Two qubits with YY coupling, and one mode with anisotropic coupling

With Pauli matrices X, Y, Z and an untruncated oscillator a, in units of a's quantum,
H = 0.25(Z₁ + Z₂) − 0.25Y₁Y₂ + a†a + [(0.6(X₁ + X₂) + 0.3i(Y₁ + Y₂))a† + h.c.].
Bound the ground energy E from below, by sums of squares and by constraints on the ground state's moments.

Bounds are rounded outwards (lower ones down, upper ones up). Gaps and percentages come from the printed numbers, unless stated otherwise.

H is real and commutes with Z₁Z₂(−1)^(a†a) and the relabelling (2 → 1, 1 → 2). A Ritz state with up to 12 quanta gives E ≤ −1.71377, which is S ≈ 1.15 below the uncoupled level at −0.559. Dropping the square A†A with A = 0.6(X₁ + X₂) + 0.3i(Y₁ + Y₂) + a leaves −0.9 + 0.61(Z₁ + Z₂) − 0.72X₁X₂ − 0.43Y₁Y₂, so E ≥ −2.1540, a gap of 0.38 S.

Any other squares A†A may be dropped too, if what remains acts on the qubits alone. Letting A combine a, a† and qubit operators of the same symmetry gives −1.8222, closing 75% of that gap. Further terms in A, the best pair first, with the runners-up in brackets:
X₁X₂a and X₁X₂a†: −1.8133, 77% closed (in their place, the pair with Z₁Z₂a would reach about −1.8183 and that with Y₁Y₂a −1.8204).

Pruned and rounded, such a certificate is H = R + Σ Qᵢⱼvᵢ†vⱼ, with Q positive semidefinite and given by its lower triangle:
v = (X₁ + X₂, i(Y₁ + Y₂), X₁Z₂ + Z₁X₂, i(Y₁Z₂ + Z₁Y₂), a, a†),
Q = [0.386; −0.065, 0.162; 0.03, −0.077, 0.038; −0.043, 0.02, −0.01, 0.007; 0.437, 0.147, −0.073, −0.029, 0.826; 0.163, −0.153, 0.073, −0.029, 0, 0.174].
Expanding reproduces H's terms with oscillators, here up to adjoints and relabelling:
X₁a: 0.437 + 0.163 = 0.6
iY₁a: −0.147 − 0.153 = −0.3
a†a: 0.826 + 0.174 = 1
X₁Z₂a: −0.073 + 0.073 = 0
iY₁Z₂a: 0.029 − 0.029 = 0
What remains is R = −1.36 − 0.478(X₁X₂ + Y₁Y₂) − 0.48Z₁Z₂, whose lowest eigenvalue gives E ≥ −1.84. This short version closes 71% of the first gap.

Allowing every A that is linear in the oscillator is the same as minimizing ⟨H⟩ over moments of degree 2 with all ⟨A†A⟩ ≥ 0, and gives −1.7206. An eigenstate also has ⟨[H, O]⟩ = 0, which that optimum violates. Of the most violated cases, these four gain most, with shares from unrounded bounds:
[H, X₁a] = −0.6 + 0.3Z₁ − 0.6X₁X₂ − 0.3iX₁Y₂ − X₁a + 0.5iY₁a + 0.5iZ₁Y₂a − 0.6(Z₁a² − Z₁a†a) has the mean 0.039. Imposed alone, it closes 13% of what is left.
[H, X₁Z₂a] = −0.6Z₂ − 0.3(X₁X₂ − Z₁Z₂) − 0.6iX₁Y₂ − X₁Z₂a + 0.5iY₁Z₂a + 0.6(X₁X₂a² − X₁X₂a†a − Z₁Z₂a² + Z₁Z₂a†a) − 1.2i(X₁Y₂a² + X₁Y₂a†a) has the mean 0.017. Imposed alone, it closes 1.1% of what is left.
[H, iY₁Z₂a] = 0.3Z₂ − 0.3iY₁X₂ + 0.6(Y₁Y₂ − Z₁Z₂) + 0.5X₂a + 0.5X₁Z₂a − iY₁Z₂a + 0.6i(Y₁X₂a² − Y₁X₂a†a) + 1.2(Y₁Y₂a² + Y₁Y₂a†a − Z₁Z₂a² − Z₁Z₂a†a) has the mean 0.039. Imposed alone, it closes under 1% of what is left.
[H, iY₁a] = 0.3 − 0.6Z₁ − 0.6iY₁X₂ + 0.3Y₁Y₂ + 0.5X₁a − iY₁a − 1.2(Z₁a² + Z₁a†a) has the mean 0.017. Imposed alone, it closes under 1% of what is left.
A ground state has ⟨O†[H, O]⟩ ≥ 0 as well, since O cannot lower its energy. One case limits the fourth moment:
O = a²: ⟨1.2(X₁a†²a + X₂a†²a) + 0.6i(Y₁a†²a + Y₂a†²a) + 2a†²a²⟩ ≤ 0.

In the table O runs over the products whose commutator fits the degree, and ⟨Oᵢ†[H, Oⱼ]⟩ is a positive matrix. A row keeps the bound from a subset of its constraints if that came out higher.
constraints | moments | lower bound | gap/S | time
degree 2: squares | 19 | −1.7206 | 0.0059 | 10 ms
and [H, O] | 19 | −1.7180 | 0.0037 | 20 ms
and O†[H, O] | 19 | −1.7180 | 0.0037 | 30 ms
degree 4: squares alone | 44 | −1.7206 | 0.0059 | 40 ms
and O†[H, O] for O = a² | 44 | −1.71451 | 6.4e-4 | 30 ms
and [H, O] | 44 | −1.71415 | 3.3e-4 | 30 ms
and O†[H, O] | 44 | −1.71415* | 3.3e-4 | 0.1 s
*Proved, but the solver was too inaccurate to tell whether these constraints give more.
Squares of degree 4 alone gain nothing, as their quartic terms cannot cancel. The solver's residuals are bounded with the ground state's ‖aᵏψ‖ ≤ 1.8ᵏ, which follows from taking those powers for O. Maximizing ⟨H⟩ under the last row's constraints gives E ≤ −1.7114 with no trial state.

With ⟨H⟩ held below the Ritz bound, the sixth row encloses these moments of the equal mixture of ground states:
moment | first row's optimum (uncertified) | proved
⟨Z₁⟩ | −0.364 | [−0.371, −0.368]
⟨Y₁Y₂⟩ | 0.214 | [0.208, 0.213]
⟨X₁a⟩ | −0.896 | [−0.886, −0.877]
⟨iY₁a⟩ | 0.268 | [0.266, 0.270]
⟨a²⟩ | 0.914 | [0.89, 0.91]
⟨a†a⟩ | 0.986 | [0.95, 0.97]